Entropy of ternary arrays with restricted plaquette sums

Each site of the infinite square lattice holds 0, 1 or 2, and every 2×2 block must sum to 1, 4 or 5. All such arrays have weight 1. Bound κ = lim Z^(1/N), where Z sums these weights on a rectangle of N sites with free boundaries. The entropy per site is ln κ.

Bounds are rounded outwards (lower ones down, upper ones up), and the gaps between them come from the printed numbers.

Let λₙ and μₙ be the growth factors of Z per row on an open strip and on a cylinder, with rows of n sites. Building Z column by column instead uses a matrix S that is symmetric, because the weights are mirror symmetric. Rayleigh's principle for S, with half of a strip as trial vector, gives κ^(n−m) ≥ λₙ/λₘ for odd m < n, and tr Sⁿ gives κⁿ ≤ μₙ for even n (Calkin–Wilf).

Each growth factor is the top eigenvalue of a transfer matrix T. Rows equivalent under spatial symmetry form one class, as do those joined by a slash, which continue alike. Entry (i, j) sums the weights of all rows of class j that can follow one of class i. Rows that are forbidden, or that nothing can follow, are left out.

Strip of 1, on 0, 1, 2: T = [1 1 1; 1 1 1; 1 1 1], so λ₁ = 3.
Strip of 2, on 00, 01, 02/11, 12, 22: T = [0 2 0 0 1; 1 0 0 2 1; 0 0 3 2 0; 0 2 3 0 0; 1 2 0 0 0] has the characteristic factor x³ − 7x² + 10x + 4, so λ₂ ≈ 4.6813. Closing it changes nothing, so μ₂ = λ₂.
Strip of 3, on 000, 001, 002, 010/101, 011/102, 012, 020/111/202, 021/112, 022, 121/212, 122, 222: T = [0 0 0 2 0 0 0 0 0 0 0 1; 0 1 0 0 0 1 0 0 0 0 1 1; 0 0 0 0 2 1 0 0 1 0 1 0; 1 0 0 0 0 0 0 0 0 2 2 1; 0 0 1 0 0 0 0 2 1 2 1 0; 0 1 1 0 0 1 0 2 1 0 0 0; 0 0 0 0 0 0 3 4 0 2 0 0; 0 0 0 0 2 1 3 2 0 0 0 0; 0 0 1 0 2 1 0 0 0 0 0 0; 0 0 0 2 4 0 3 0 0 0 0 0; 0 1 1 2 2 0 0 0 0 0 0 0; 1 2 0 2 0 0 0 0 0 0 0 0], so λ₃ ≈ 7.5559.
Cylinder of 3, on 000, 001, 002, 011, 012, 022, 111, 112, 122, 222: T = [0 0 0 0 0 0 0 0 0 1; 0 0 0 0 0 0 0 0 1 1; 0 0 0 0 2 1 0 0 1 0; 0 0 0 0 0 0 0 1 2 0; 0 0 1 0 1 1 0 1 0 0; 0 0 1 0 2 0 0 0 0 0; 0 0 0 0 0 0 1 3 0 0; 0 0 0 1 2 0 1 0 0 0; 0 1 1 2 0 0 0 0 0 0; 1 3 0 0 0 0 0 0 0 0] maps (11, 47, 193, 129, 209, 165, 232, 210, 134, 41) to (41, 175, 717, 478, 777, 611, 862, 779, 498, 152), so 611/165 ≤ μ₃ ≤ 41/11. Numerically, μ₃ ≈ 3.7133.
Cylinder of 4, on 0000, 0001, 0002, 0011, 0012, 0022, 0101, 0102/0111, 0112, 0121, 0122, 0202/1111, 0212/1112, 0222, 1122, 1212, 1222, 2222: T = [0 0 0 0 0 0 2 0 0 0 0 0 0 0 0 0 0 1; 0 1 0 0 0 0 0 0 0 1 0 0 0 0 0 0 1 1; 0 0 0 0 0 0 0 2 0 1 0 0 0 1 0 0 1 0; 0 0 0 0 2 0 0 0 0 0 0 0 0 0 1 0 2 0; 0 0 0 1 1 0 0 0 0 0 1 0 0 1 1 0 0 0; 0 0 0 0 0 1 0 0 0 0 2 0 0 0 0 0 0 0; 1 0 0 0 0 0 0 0 0 0 0 0 0 0 0 2 4 1; 0 0 1 0 0 0 0 0 0 0 0 0 2 1 2 2 1 0; 0 0 0 0 0 0 0 0 2 0 2 0 4 0 1 0 0 0; 0 1 1 0 0 0 0 0 0 1 2 0 2 1 0 0 0 0; 0 0 0 0 1 1 0 0 2 1 1 0 0 0 0 0 0 0; 0 0 0 0 0 0 0 0 0 0 0 3 8 0 0 2 0 0; 0 0 0 0 0 0 0 2 4 1 0 3 2 0 0 0 0 0; 0 0 1 0 2 0 0 2 0 1 0 0 0 0 0 0 0 0; 0 0 0 1 2 0 0 4 2 0 0 0 0 0 0 0 0 0; 0 0 0 0 0 0 2 8 0 0 0 3 0 0 0 0 0 0; 0 1 1 2 0 0 2 2 0 0 0 0 0 0 0 0 0 0; 1 4 0 0 0 0 2 0 0 0 0 0 0 0 0 0 0 0], so μ₄ ≈ 9.9306.

Each eigenvalue lies between a Rayleigh quotient and the largest ratio (Tv)ᵢ/vᵢ of a positive vector (Collatz–Wielandt), and what follows uses those enclosures unrounded, or the exact values. The table takes the best m, and gives the least gap so far in ln κ over the entropy, Δ ≈ 0.50 per site.
n | m | κ ≥ | κ ≤ | gap/Δ | time
2 | 1 | 1.5604 | 2.1637 | 65% | <0.01 s
3 | 1 | 1.5870 | – | 62% | <0.01 s
4 | 3 | 1.6249 | 1.7752 | 18% | <0.01 s
5 | 3 | 1.6322 | – | 17% | <0.01 s
6 | 5 | 1.6425 | 1.6973 | 6.6% | 0.01 s
7 | 5 | 1.6454 | – | 6.2% | 0.01 s
8 | 7 | 1.6487 | 1.6718 | 2.8% | 0.1 s
9 | 7 | 1.6501 | – | 2.6% | 0.1 s
10 | 9 | 1.6512 | 1.6617 | 1.3% | 1 s
11 | 9 | 1.6518 | – | 1.2% | 1 s
12 | 11 | 1.6522 | 1.6573 | 0.62% | 16 s

Parity matters here: μ₃^(1/3) = 1.549 is below κ.

Altogether 0.5021 ≤ ln κ ≤ 0.5052. With activities exp(∓0.2) for state 2, μ₁₂ gives κ ≤ 1.5612 and κ ≤ 1.7665. By convexity, with κ ≥ 1.6522, its share ρ of the sites obeys 0.283 ≤ ρ ≤ 0.335.